Casimir bounds for Ni₆Cr₂ as a singly bridged double cubane

Sites 1, 2, 3, 6, 7, 8 are Ni²⁺ (s = 1); sites 4, 5 are Cr³⁺ (s = 3/2). H = Σ J Sᵢ·Sⱼ over 13 bonds (model values, cm⁻¹):
J = 16 on 1–4, 2–4, 3–4, 5–6, 5–7, 5–8
J = 6 on 4–5
J = −4 on 1–2, 1–3, 2–3, 6–7, 6–8, 7–8
Bound E₀, the lowest of its 11,664 energies, by splitting H into solvable pieces.

Bounds are rounded outwards (lower ones down, upper ones up). Gaps, the slack and its shares come from the printed numbers.

If H is a sum of pieces, E₀ is at least the sum of their lowest eigenvalues. S(A) sums the spins on the sites A, so S(A)² = Σ s(s+1) + 2Σ Sᵢ·Sⱼ. Two such spins of sizes a and b, coupled to c (written a ⊗ b → c), have S(A)·S(B) = [c(c+1) − a(a+1) − b(b+1)]/2. Images are under the 72 symmetries generated by (2 3), (7 8), (6 7), (1 2) and (1 6)(2 7)(3 8)(4 5).

Minimizing each bond, E₀ ≥ −6×4×1×1 − 6×16×1×(3/2 + 1) − 6×(3/2)×(3/2 + 1) = −286.5. That would need S₄·S(1,2,3,5) = −3×2.5 − 3.75 = −11.25, below its minimum −8.25.

A star is a site with some of its neighbours. A linear program shares the couplings among stars:
  3 S₄·S(1,2,3,5) ≥ −3×(3/2)×(9/2 + 1) = −24.75; likewise S₅·S(4,6,7,8)
  13 S₄·S(1,2,3) ≥ −13×(3/2)×(3 + 1) = −78; likewise S₅·S(6,7,8)
  −4 S₁·S₂ ≥ −4×1×1 = −4; likewise S₁·S₃, S₂·S₃, S₆·S₇, S₆·S₈ and S₇·S₈
Pairs in several pieces get their full J: 13 + 3 = 16 on 1–4; 2×3 = 6 on 4–5 (and pairs equivalent by symmetry). So E₀ ≥ −2×24.75 − 2×78 − 6×4 = −229.5. Triangles and tetrahedra such as S(1,2,3,4)² gain nothing. Bicliques such as S(1,2)·S(3,4) gain nothing.

Any state's mean energy bounds E₀ from above. A collinear state with 4, 6, 7, 8 down satisfies every bond and gives −6×24 − 13.5 − 6×4 = −181.5. In a coupled state Sᵢ acts as gᵢS(A) (projection theorem), with g = 1 at first. Joining A to B adds the energy K times the product S(A)·S(B), where K = Σ J gᵢgⱼ over the bonds between them:
  Align S(1,2,3) to 3: g = 1/3, inner bonds −3×4×1 = −12.
  Align S(6,7,8) to 3: g = 1/3, inner bonds −3×4×1 = −12.
  S(1,2,3) with S₄, 3 ⊗ 3/2 → 3/2: product (3.75 − 12 − 3.75)/2 = −6, K = 3×16×(1/3) = 16, energy −96; g scales by (12 − 6)/3.75 = 8/5 and −3/5.
  S₅ with S(6,7,8), 3/2 ⊗ 3 → 3/2: product (3.75 − 3.75 − 12)/2 = −6, K = 3×16×(1/3) = 16, energy −96; g scales by (3.75 − 6)/3.75 = −3/5 and 8/5.
  S(1,2,3,4) with S(5,6,7,8), 3/2 ⊗ 3/2 → 0: product (0 − 3.75 − 3.75)/2 = −3.75, K = 6×(−3/5)×(−3/5) = 2.16, energy −8.1.
So E₀ ≤ −2×12 − 2×96 − 8.1 = −224.1, with S = 0.

method | certified E₀ | relative gap to −225.653
13 bonds | ≥ −286.50 | 27%
+ 46 stars | ≥ −229.50 | 1.7%
+ 10 triangles and tetrahedra | ≥ −229.50 | 1.7%
+ 6 bicliques | ≥ −229.50 | 1.7%
+ mixtures of S(A)², S(B)², S(A)·S(B) (<0.1 s) | ≥ −229.50 | 1.7%
SDP, ⟨O†O⟩ ≥ 0 for O linear in the spins (5 moments, <0.1 s) | ≥ −333.41 | 48%
SDP, O quadratic (37 moments, <0.1 s) | ≥ −225.693 | 0.018%
collinear | ≤ −181.50 | 20%
coupled | ≤ −224.10 | 0.69%
diagonalization (blocks ≤ 405, 0.1 s) | −225.654 to −225.653 | 0

Uncertified ⟨Sᵢ·Sⱼ⟩, averaged over images, in the ground state (coupled state in brackets): 1.00 (1.00) on 1–2, −1.99 (−2.00) on 1–4, −1.84 (−1.35) on 4–5. The last split's slack, −225.653 + 229.5 = 3.847, divides among its pieces by how far their means in that state (from unrounded correlations) exceed their minima:
piece | mean | minimum | share with images
3 S₄·S(1,2,3,5) | −23.39 | −24.75 | 71%
13 S₄·S(1,2,3) | −77.44 | −78 | 29%
−4 S₁·S₂ | −4 | −4 | 0%

Diagonalization finds S = 0 for the ground state. It puts other total spins, led by 1, above −224.08, so at least 1.573 cm⁻¹ higher.